The 4sσ level of BHe⁶⁺ at R = 1 bohr

An electron in ℝ³ has H = −½Δ − 5/r_A − 2/r_B in atomic units, with A and B fixed 1 apart. In ξ = r_A+r_B and η = r_B−r_A, 4sσ has axial angular momentum m = 0, 3 nodes in ξ and no node in η. We enclose the 4sσ eigenvalue E.

Bounds are rounded outwards (lower ones down, upper ones up). Gaps and percentages come from the printed numbers, unless stated otherwise.

At R = 0 the level is the 4s state of charge 7, at −49/32. At large R, 4sσ becomes A's n = 4 parabolic state with n₁ = 3, n₂ = 0, at −25/32.

With E = −2p², 2r_Ar_B(H−E) splits into
X = −∂(ξ²−1)∂ + p²(ξ²−1) − 7ξ on ξ > 1 and Y = −∂(1−η²)∂ + p²(1−η²) − 3η on |η| < 1.
Let α be X's fourth eigenvalue, and β Y's lowest. Both grow with p, and they cancel at the p of 4sσ. So any p and λ with α ≥ λ ≥ −β prove E ≥ −2p², and the reverse inequalities prove the reverse.

For a lower bound take p = 0.85 and λ = 1, and put ν = 7/2p = 70/17 and x = 1.7(ξ−1). Expand in Laguerre functions, f = e^(−x/2) Σ cₖLₖ(x). X is the diagonal 3.4(k+1/2) − ν(ν−1) − 7, plus D†D with D = x d/dx + x/2 − 53/17. D†D is a sum of squares that link neighbouring k. Dropping the squares that reach k ≥ 6 can only lower X − 1. It leaves a diagonal tail ≥ 1.26 and this form, exact in the proof and rounded here:
−19.14c₀² − 15.74c₁² − 12.34c₂² − 8.937c₃² − 5.537c₄² − 2.137c₅² + (3.118c₀ + c₁)² + (2.118c₁ + 2c₂)² + (1.118c₂ + 3c₃)² + (0.1176c₃ + 4c₄)² + (−0.8824c₄ + 5c₅)².
Gaussian elimination, here and below on the exact form, gives the pivots −9.42 (c₀), −9.22 (c₁), −5.14 (c₂), 2.26 (c₃), 11.1 (c₄), 21.1 (c₅). Each negative one counts an eigenvalue under λ, and with 3 negative pivots, α ≥ 1.

On series Σ (2l+1)uₗPₗ(η) of Legendre polynomials, Y + 1 has the form Σ [(2l+1)(l²+l−2)uₗ² + 3(l+1)(uₗ−uₗ₊₁)² + 0.7225(l+1)(l+2)(uₗ−uₗ₊₂)²/(2l+3)]. Dropping the squares that reach l ≥ 4 leaves a tail ≥ 18 and this symmetric 4×4 band matrix:
l | diagonal | to l+1 | to l+2 | pivot
0 | 1.482 | −3 | −0.4817 | 1.48
1 | 9.867 | −6 | −0.867 | 3.79
2 | 35.48 | −9 | – | 22.5
3 | 79.87 | – | – | 74.7
With no negative pivot, β ≥ −1 and E ≥ −2(0.85)² ≥ −1.45.

For an upper bound keep every square, but set the coefficients with k ≥ 6 or l ≥ 4 to zero, which can only raise α and β. At p = 0.795, λ = 0.75 and ν = 700/159, X − 0.75 gives
−21.14c₀² − 17.96c₁² − 14.78c₂² − 11.60c₃² − 8.420c₄² − 5.240c₅² + (3.403c₀ + c₁)² + (2.403c₁ + 2c₂)² + (1.403c₂ + 3c₃)² + (0.4025c₃ + 4c₄)² + (−0.5975c₄ + 5c₅)² + (−1.597c₅)²,
with pivots −9.56 (c₀), −9.98 (c₁), −6.50 (c₂), 0.287 (c₃), −1.11 (c₄), 30.4 (c₅), so α < 0.75. Y + 0.75 gives Σ [(2l+1)(l²+l−2.25)uₗ² + 3(l+1)(uₗ−uₗ₊₁)² + 0.632025(l+1)(l+2)(uₗ−uₗ₊₂)²/(2l+3)], which is about −0.15 at (u₀, u₁, u₂, u₃) = (11, 4, 1, 0). So β < −0.75 and E < −1.26.

Keeping N Laguerre and L Legendre terms, and tuning p, gives these bounds on E. The spreads are the distances between the two bounds on α, and on β, at the true p.
N | L | α spread | β spread | lower | upper | gap/(−E) | time
0 | 0 | – | – | −2.67 | none | – | 7 ms
5 | 2 | 5 | 1 | −1.64 | −1.25 | 31% | 8 ms
6 | 4 | 2 | 0.006 | −1.365 | −1.268 | 7.6% | 9 ms
8 | 4 | 7×10⁻⁵ | 0.006 | −1.26942 | −1.26885 | 0.045% | 7 ms
8 | 6 | 7×10⁻⁵ | 2×10⁻⁶ | −1.2688805 | −1.2688744 | 0.00048% | 9 ms
10 | 6 | 5×10⁻⁶ | 2×10⁻⁶ | −1.26887983 | −1.26887923 | 4.7×10⁻⁵% | 8 ms
13 | 8 | 2×10⁻⁷ | 8×10⁻¹¹ | −1.268879587 | −1.268879571 | 1.3×10⁻⁶% | 8 ms
The first row, with no squares, solves 14p + 3.5/p − 12.25/p² = 10. With long cuts but one whole group of squares omitted, the bound is −2.29 without D†D (80% too low), −1.44 without 3(1−η) (13% too low) and −1.299 without p²(1−η²) (2.4% too low).

Uncertified, the eigenfunctions of X and Y for 4sσ have ⟨ξ⟩ = 3.655, ⟨ξ²⟩ = 23.47, ⟨η⟩ = 0.609 and ⟨η²⟩ = 0.498. So ⟨1/r_A⟩ = 2(3.655 + 0.609)/(23.47 − 0.498) = 0.371, ⟨1/r_B⟩ = 2(3.655 − 0.609)/(23.47 − 0.498) = 0.265. Their unrounded values give ⟨−½Δ⟩ = 1.12 and, by the virial theorem, dE/dR = 0.15.

Changing the number of ξ nodes from 3, cuts that reach a gap of 0.01% before rounding give:
level | ξ, η nodes | p | N | L | E
1sσ | 0, 0 | 2.7 | 2 | 7 | [−14.520, −14.518]
2sσ | 1, 0 | 1.5 | 4 | 6 | [−4.3613, −4.3610]
3sσ | 2, 0 | 1.0 | 5 | 5 | [−2.1351, −2.1348]
4sσ | 3, 0 | 0.80 | 7 | 5 | [−1.2689, −1.2688]
5sσ | 4, 0 | 0.65 | 12 | 5 | [−0.84105, −0.84104]
Written as −49/(2(n−δ)²), their midpoints have the quantum defects δ ≈ −0.299, −0.370, −0.388, −0.394 and −0.397.